A moment bootstrap for the Kondo–Hubbard model on the square lattice of columnar dimers at n = 1

Spin-½ electrons move on an infinite two-dimensional lattice with sites A and B in each cell. Each site i also has a localized spin ½, labelled i′. Each cell's bonds, with the far end's cell offset in brackets, are of three types:
  α (dimers): A–B, with t = 1
  β (between dimers): B–A(1,0), with t = 0.8
  γ (between dimers): A–A(0,1), B–B(0,1), with t = 0.8
Each site has four bonds.

  H = −Σ_bonds t T_ij + Σ_sites [(U/2) q_i² + J_K S_i·S_i′],

with T_ij = Σ_σ (c†_iσ c_jσ + h.c.), q_i = n_i − 1 and S_i the spin at i. Here U = 6 and J_K = −2. There is n = 1 electron per site, and e is the ground-state energy per site. Which families of operators raise the lower bound on e most?

Bounds on e are rounded outwards (lower ones down, upper ones up). Gaps and percentages come from the rounded bounds.

For any operators O_a, the matrix ⟨O_a† O_b⟩ is positive semidefinite. The expectation values (moments) of a ground state averaged over the symmetries of H, particle–hole included, obey this. So the least energy of all symmetric moments that do, and that have the given density, is a lower bound, which a sum of squares certifies. Sites are named by position, so B10 is site B of cell (1,0). The equation of motion
  [c↑(A11), H] = −0.8 [c↑(B01) + c↑(A10) + c↑(A12)] + 6(n↓(A11) − ½) c↑(A11) − c↑(B11) − (S(A11′)·σ c(A11))↑
suggests which O to try, with σ the Pauli matrices.

Positive density matrices on single bonds, kept throughout, give e ≥ −2.3736. At that optimum the amplitudes g = ⟨c†_i↑ c_j↑⟩ around the unprimed orbital of a site have Σg² = 4 × 0.4315² ≈ 0.745, above Pauli's limit ⟨n↑⟩(1 − ⟨n↑⟩) = 0.500 × 0.500 ≈ 0.250. Operators are taken from windows: those of radius 0 to 2, counted in bonds, around the site A00 hold 1, 5 and 13 sites. Taking as O every c_i and c†_i in the largest window gives −1.7732. That optimum has Σg² = 4 × 0.22222² ≈ 0.198. The orbital is empty, spin up, spin down or doubly occupied with probabilities 0.0329, 0.4671, 0.4671 and 0.0329, for which Cauchy–Schwarz allows 0.4671(√0.0329 + √0.0329)² ≈ 0.061, so no state has these moments. Adding b_iσ = (2n_i,−σ − 1)c_iσ and S_i′ c_i gives −1.0377. With windows of radius 0, 1 and 2 this bound is −2.3736, −1.0852 and −1.0377.

Upper bounds come from trial states. Uncorrelated sites, filled at random so as to minimize just the on-site terms, have energy −0.5. A Fermi sea among frozen local spins (hardly any net spin) gives e ≤ −0.8875. Separate strips holding 3/4 of the bonds, in matrix-product states of bond dimension 50, give e ≤ −0.8392. A gap is the distance from a lower bound to −0.8875, relative to the energy −0.5 + 0.8875 = 0.3875 gained over the uncorrelated sites.

Each round now tries every remaining family and keeps the best. One-site operators fill the window of radius 2, and the others that of radius 1, which has 4 bonds. Here a pair i, j is a bond; a triple i, j, k is any three connected sites; l is two bonds from i. Adjoints and all spin components are included, and an index may be primed. A ground state also has ⟨[H, O]⟩ = 0, which is tried for number-conserving O of low degree whose equation needs no new moments. Each entry is the rise of the rounded lower bound, in percent of the distance 0.1502 from −1.0377 to the upper bound, and 0 stands for anything under 0.05.
family | new moments at first | round 1 | round 2 | round 3 | round 4 | round 5 | round 6
{n_i, n_i², S_i S_i′, S_i, c†_i c_j} | 227 | 0 | 0 | 0 | 0 | 0.6 | 1.0
{c_i c_i, c_i c_j} | 25 | 0 | 0 | 0 | 0 | 0.1 | 0.1
q_i c_j | 62 | 0 | 2.0 | 1.0 | 0.5 | 0.5 | 0.8
S_i c_j | 193 | 21.2 | kept | kept | kept | kept | kept
c†_i c_j c_j | 59 | 0 | 0.5 | 0.3 | 0.4 | 0.5 | 0.6
S_i S_j | 71 | 0 | 0.7 | 0.1 | 0.3 | 0.4 | 0.5
S_i b_j | 193 | 12.6 | 7.3 | 4.2 | kept | kept | kept
q_i b_j | 62 | 0 | 0.3 | 0.1 | 0.1 | 0.2 | 0.3
c†_i c_j c_k | 296 | 0 | 0.8 | 0.5 | 1.9 | kept | kept
c_i c_j c_k | 33 | 0 | 0 | 0 | 0 | 0 | 0
q_i c_l | 101 | 0 | 0.1 | 0.1 | 0.1 | 0.3 | 0.3
S_i c_l | 297 | 4.1 | 11.3 | kept | kept | kept | kept
⟨[H, O]⟩ = 0 | 0 | 0 | 0.2 | 0.1 | 1.0 | 0.9 | kept
Once S_i c_j is in, the gain from S_i c_l grows from 4.1% to 11.3%. Once S_i c_j is in, the gain from q_i c_j grows from 0% to 2.0%.

In the ladder each row adds to those above it. The last columns are some uncertified means at one optimum. Sums and limits use their unrounded values.
added | moments | largest matrix | seconds for this solve alone | lower bound | gap | S_i·S_i′ | q_i² | T_ij on α | T_ij on β | T_ij on γ | Σg² | its Cauchy–Schwarz limit
bonds only | 71 | 10 | <0.1 | −2.3736 | 384% | 0.129 | 0.273 | 1.726 | 1.726 | 1.726 | 0.745 | 0.198
c_i | 77 | 13 | <0.1 | −1.7732 | 229% | 0.230 | 0.066 | 0.889 | 0.889 | 0.889 | 0.198 | 0.061
{b_i, S_i′ c_i} | 130 | 39 | <0.1 | −1.0377 | 39% | 0.208 | 0.104 | 0.644 | 0.522 | 0.502 | 0.074 | 0.093
S_i c_j | 323 | 55 | 0.1 | −1.0059 | 31% | 0.211 | 0.115 | 0.642 | 0.524 | 0.497 | 0.074 | 0.102
S_i c_l | 634 | 79 | 0.5 | −0.9889 | 26% | 0.211 | 0.113 | 0.623 | 0.521 | 0.483 | 0.070 | 0.101
S_i b_j | 952 | 95 | 0.8 | −0.9826 | 25% | 0.212 | 0.114 | 0.619 | 0.511 | 0.484 | 0.069 | 0.101
c†_i c_j c_k | 1396 | 131 | 2 | −0.9797 | 24% | 0.213 | 0.114 | 0.619 | 0.508 | 0.481 | 0.069 | 0.101
⟨[H, O]⟩ = 0 | 1396 | 131 | 3 | −0.9783 | 23% | 0.214 | 0.116 | 0.616 | 0.509 | 0.482 | 0.069 | 0.102
{n_i, n_i², S_i S_i′, S_i, c†_i c_j} | 1573 | 131 | 3 | −0.9768 | 23% | 0.214 | 0.115 | 0.615 | 0.505 | 0.480 | 0.068 | 0.102
all the others at once | 2201 | 167 | 7 | −0.9711 | 22% | 0.214 | 0.117 | 0.618 | 0.505 | 0.480 | 0.069 | 0.104
A spin with four neighbours has Σ_j S_i·S_j ≥ −1.5. In the row 'c_i', the unprimed orbital of a site holds a spin with probability 0.934, which allows −1.401, yet the sum is −2.071. The later rows respect this to 0.01 on that orbital.

From the bound −0.9768 after round 6, leaving out {b_i, S_i′ c_i} costs 0.1392; c_i costs 0.1110; S_i c_j costs 0.0234; S_i c_l costs 0.0151; S_i b_j costs 0.0093; c†_i c_j c_k costs 0.0023; ⟨[H, O]⟩ = 0 costs 0.0020; {n_i, n_i², S_i S_i′, S_i, c†_i c_j} costs 0.0015.

The gap 0.0836 of the best bound splits among the terms of H by the difference of their uncertified means:
term | coefficient per site | mean in the bound | in the best trial state | part of the gap
S_i·S_i′ | −2 | 0.2144 | 0.2249 | −0.021
q_i² | 3 | 0.1174 | 0.0953 | −0.066
T_ij on α bonds | −0.5 | 0.6176 | 0.5020 | 0.058
T_ij on β bonds | −0.4 | 0.5048 | 0.3981 | 0.043
T_ij on γ bonds | −0.8 | 0.4796 | 0.3919 | 0.070

Result: −0.9711 ≤ e ≤ −0.8875, a gap of 22%.